17 + 4 unequal charges on the sphere S² with the logarithmic repulsion −ln r

21 classical particles lie on the unit sphere in ℝ³: 17 of kind A with charge q = 1 and 4 of kind B with charge q = 10. A pair at chord distance r has the energy qq′ times −ln r. Enclose the lowest total energy E₀.

Bounds are rounded outwards (lower ones down, upper ones up). Unless stated otherwise, gaps come from the printed bounds.

With t = x·y = 1 − r²/2, two unit charges have f(t) = −½ ln(2 − 2t). The zonal polynomials of S² are P₁ = t, P₂ = (3t² − 1)/2, P₃ = (5t³ − 3t)/2, P₄ = (35t⁴ − 30t² + 3)/8, … By the addition theorem, Σ_ij z_i z_j P_k(t_ij) ≥ 0 for any weights z.

First take z = q. Then any h = Σ c_k P_k ≤ f with c₁, c₂, … ≥ 0 gives E₀ ≥ [3249c₀ − 417h(1)]/2, as Σq = 57 and Σq² = 417. That is the Delsarte–Yudin problem for M = 1083/139 ≈ 7.791 equal particles. If their low multipoles vanished, a particle's partners would have Σ t^j = M⟨t^j⟩ − 1, with the uniform average ⟨t^j⟩, that is −1, 1.5971, −1, 0.5583, … The best h of degree m touches f at the nodes t of their Gauss or Radau rule, with weights w, and proves 208.5 Σ w f. The table uses the unrounded t and w.
m | t (w) | f(t) | lower bound
1 | −0.147 (6.79) | −0.4153 | −588.1
2 | −1 (1.54), 0.103 (5.25) | −0.6931, −0.2922 | −542.6
3 | −0.740 (2.57), 0.213 (4.23) | −0.6236, −0.2270 | −533.6

A single h touches f at the same t for all pairs, whatever their charges. Instead give pairs of the kinds a and b their own h_ab = c_ab + Σ G_k[a, b] P_k ≤ f. If the matrices G_k are positive semidefinite, each multipole term T_k = ½ Σ_ij q_i q_j G_k[a_i, a_j] P_k(t_ij) is nonnegative, and E is a constant plus Σ_pairs qq′(f − h_ab) + Σ T_k. A certificate of degree 4, checked in interval arithmetic, is
h_AA = −0.23292 + 0.6825 P₁ + 0.3206 P₂ + 0.1844 P₃ + 0.086 P₄
h_AB = −0.25169 + 0.5936 P₁ + 0.2004 P₂ + 0.0576 P₃ + 0.007 P₄
h_BB = −0.28469 + 0.5164 P₁ + 0.1253 P₂ + 0.018 P₃ + 0.0006 P₄
The G_k pass an exact positivity test, with determinants 8.2×10⁻⁵, 1.1×10⁻⁵, 1.4×10⁻⁶, 2.6×10⁻⁶. The constant is qq′c_ab for each pair, less ½q² Σ_k G_k[a, a] for each particle:
E₀ ≥ 136 × (−0.23292) + 680 × (−0.25169) + 600 × (−0.28469) − 8.5 × 1.2735 − 200 × 0.6603 = −516.52507.

Semidefinite programs give the best certificates. The middle columns are the dual optimum's nearest shell with at least 0.05 partners, as t (partners), and are uncertified.
degree | A around A | A around B | B around B | lower bound | seconds
1 | 0.097 (16) | −0.076 (17) | −0.282 (3) | −583.3 | 0.04
2 | 0.456 (14.31) | 0.199 (11.8) | −0.146 (2.72) | −534.6 | 0.07
4 | 0.766 (7.98) | 0.298 (10.11) | −0.116 (2.52) | −516.48 | 0.1
6 | 0.828 (5.47) | 0.41 (7.65) | −0.112 (2.4) | −512.17 | 0.2
8 | 0.864 (4.12) | 0.436 (6.96) | −0.121 (2.48) | −511.081 | 0.2
13 | 0.876 (3.17) | 0.464 (6.72) | −0.11 (2.03) | −510.640 | 0.4
22 | 0.876 (3.16) | 0.464 (6.73) | −0.11 (2.03) | −510.639 | 0.8

The best of 800 numerical descents (point group Cs) has its nearest pairs in these ranges (up to four in a row).
pairs | t (partners) | energy of all such pairs
A around A | 0.91 to 0.74 (3.65), 0.65 to 0.47 (3.06), 0.39 to 0.34 (0.47), 0.27 to 0.22 (0.94) | −12.0940
A around B | 0.5 to 0.42 (6), 0.17 (0.5), 0.09 to 0.03 (2), −0.03 to −0.12 (1.5) | −226.4408
B around B | −0.13 to −0.15 (2.5), −0.92 (0.5) | −271.9566
So −510.639 ≤ E₀ ≤ −510.491. Relative to the correlation energy (the 237.0 saved over random positions), the gap is 9.8% with a single h of degree 3, and with matrices 31% at degree 1, 10% at 2, 2.5% at 4, 0.71% at 6, 0.25% at 8, 0.063% at 13 and 0.062% at 22.

From unrounded values, the last gap comes from f − h on AA pairs (27%), f − h on AB pairs (23%), T₁₁ (11%), T₁₀ (7%) and other terms, each no larger (32% in all). In the degree-22 certificate, the top eigenvectors of G₁, G₂, …, times the charges, weight a B 8.4, 5.65, 2.54, −0.09, −1.61, −1.78, −0.83, 0.58 times as much as an A, against the charge ratio 10.